How small can Zn¹¹⁺ be?

Zn¹¹⁺ (potassium-like zinc) has 19 electrons and a fixed nucleus, with H = Σᵢ(−½∇ᵢ² − 30/rᵢ) + W (continuum, nonrelativistic, atomic units), where W sums 1/rᵢⱼ over 171 pairs. What do bounds on energies prove about ⟨Σrᵢ⟩, ⟨Σrᵢ²⟩ and ⟨Σ1/rᵢ²⟩ in an exact ground state, of energy E?

Bounds are rounded outwards (lower ones down, upper ones up), as are the two percentages that pin ⟨Σ1/rᵢ²⟩. The gap and percentages come from the printed numbers.

The Hartree–Fock determinant [Ar] 3d ²D gives E ≤ −1728.8. So for an observable A and any number t, a lower bound L on H + tA gives, in the ground state, t⟨A⟩ ≥ L − E ≥ L + 1728.8. Smearing the 19 electrons to Gaussians of width s lowers their repulsion, and their difference from a screening charge (charges q shaped like exp(−r²/a²)) has a positive Coulomb energy. Dropping that square gives Onsager's inequality W ≥ Σᵢu(rᵢ) − D, with u(r) = maxₛ[Σq erf(r/√(a² + s²))/r − 1/(√(2π)s)] and D = ΣΣqq′/√(π(a² + a′²)). That leaves independent electrons, whose lowest levels we add up. At t = 0, (q, a) = (1.6, 0.05), (5.5, 0.14), (5.1, 0.34), (6.8, 0.62) gives D ≤ 488.04 (the unrounded sum of self-energies near 20.4, 86.2, 30.5, 29.8 and cross terms near 66.8, 26.8, 19.7, 86.1, 66.4, 55.3). At a few radii, with one term for each Gaussian and the smeared electron's self-energy last, adding the terms as rounded:

r | best s | u(r) | screened charge 30 − ru
0.02 | 0.035 | 29 + 43 + 17 + 12 − 11 = 90 | 28.2
0.05 | 0.041 | 23.2 + 40.9 + 16.7 + 12.3 − 9.7 = 83.4 | 25.8
0.1 | 0.058 | 15.0 + 35.7 + 16.2 + 12.2 − 6.9 = 72.2 | 22.8
0.2 | 0.094 | 7.9 + 24.9 + 14.7 + 11.8 − 4.2 = 55.1 | 19.0
0.5 | 0.21 | 3.20 + 10.94 + 9.42 + 9.79 − 1.90 = 31.45 | 14.3
1 | 0.43 | 1.60 + 5.49 + 5.05 + 6.39 − 0.93 = 17.60 | 12.4

Lower bounds on the filled levels of −½∇² − 30/r + u are 1s² −366.99, 2s² −56.86, 2p⁶ −52.33, 3s² −16.23, 3p⁶ −14.68, 3d −12.01, so E ≥ −1294.23 − 488.04 ≥ −1782.3. That gap, 53.5 or 3.1% of the upper bound's size, gets divided by t, so t can't be small, while a large t distorts the atom.

The virial theorem puts the kinetic energy at T ≤ 1782.3. Hardy's inequality gives ⟨Σ1/rᵢ²⟩ ≤ 8T ≤ 14259. Filling oscillator shells, 2 × 1.5 + 6 × 2.5 + 11 × 3.5 = 56.5, gives ⟨Σrᵢ²⟩ ≥ 56.5²/2T ≥ 0.89. Filling hydrogenic ones gives ⟨Σ1/rᵢ⟩ ≤ 2√((2/2 + 8/8 + 9/18)T) ≤ 134, so ⟨Σrᵢ⟩ ≥ 19²/134 ≥ 2.69. Adding tA to the one-electron potential, and refitting the screening, gives, around the best t:

A | t | L | ⟨A⟩
Σ1/rᵢ² | −0.02 | −1878.6 | ≤ 7490
Σ1/rᵢ² | −0.05 | −2069.1 | ≤ 6806
Σ1/rᵢ² | −0.1 | −2708.7 | ≤ 9799
Σ1/rᵢ² | 0.03 | −1666.2 | ≥ 2086
Σ1/rᵢ² | 0.07 | −1545.8 | ≥ 2614
Σ1/rᵢ² | 0.15 | −1372.8 | ≥ 2373
Σrᵢ | 30 | −1590.4 | ≥ 4.61
Σrᵢ | 70 | −1368.9 | ≥ 5.14
Σrᵢ | 150 | −1001.6 | ≥ 4.84
Σrᵢ² | 30 | −1688.1 | ≥ 1.35
Σrᵢ² | 70 | −1595.4 | ≥ 1.90
Σrᵢ² | 150 | −1466.6 | ≥ 1.74

With the term 70r², (q, a) = (1.7, 0.05), (5.3, 0.15), (6.4, 0.29), (5.7, 0.4) gives D ≤ 600.00 and, per electron, the lower bounds 1s² −357.73, 2s² −45.57, 2p⁶ −41.54, 3s² 6.64, 3d⁷ 6.74, so H + tA ≥ −995.38 − 600.00 ≥ −1595.4. Hence ⟨Σrᵢ²⟩ ≥ (−1595.4 + 1728.8)/70 ≥ 1.90. Compared with t = 0, this filling has 6 more in 3d, with 6 fewer in 3p.

With the term 70r, (q, a) = (1.7, 0.05), (5.1, 0.15), (6.2, 0.26), (6, 0.39) gives D ≤ 615.16 and, per electron, the lower bounds 1s² −352.74, 2s² −33.32, 2p⁶ −30.39, 3d⁹ 22.31, so H + tA ≥ −753.67 − 615.16 ≥ −1368.9. Hence ⟨Σrᵢ⟩ ≥ (−1368.9 + 1728.8)/70 ≥ 5.14.

The term −0.05/r² lowers the effective l of s states to √(¼ − 0.1) − ½ = −0.11. Then (q, a) = (1.7, 0.042), (5.8, 0.14), (4.6, 0.33), (6.9, 0.61) gives D ≤ 512.10 and, per electron, the lower bounds 1s² −481.41, 2s² −66.42, 2p⁶ −53.89, 3s² −18.03, 3p⁶ −14.97, 3d −12.05, so H + tA ≥ −1556.93 − 512.10 ≥ −2069.1. Hence ⟨Σ1/rᵢ²⟩ ≤ (−2069.1 + 1728.8)/(−0.05) ≤ 6806.

For comparison, per electron in the determinant's (not canonical) orbitals:

subshell | ⟨1/r²⟩ | ⟨r⟩ | ⟨r²⟩
1s | 1751 | 0.0511 | 0.00350
2s | 171 | 0.228 | 0.0613
2p | 56.2 | 0.199 | 0.0482
3s | 32.2 | 0.621 | 0.439
3p | 10.3 | 0.621 | 0.445
3d | 5.30 | 0.586 | 0.404
sum over all 19 | 4313 | 7.31 | 4.37

So ⟨Σ1/rᵢ²⟩, of which 1s supplies 81%, is pinned between 60% and 158% of the determinant's value. The bound on ⟨Σrᵢ⟩ reaches 70% (from T alone, 37%), and that on ⟨Σrᵢ²⟩, of which 3p supplies 61%, reaches 43% (from T alone, 20%). Neither gets an upper bound, since for t < 0 the energy is unbounded below.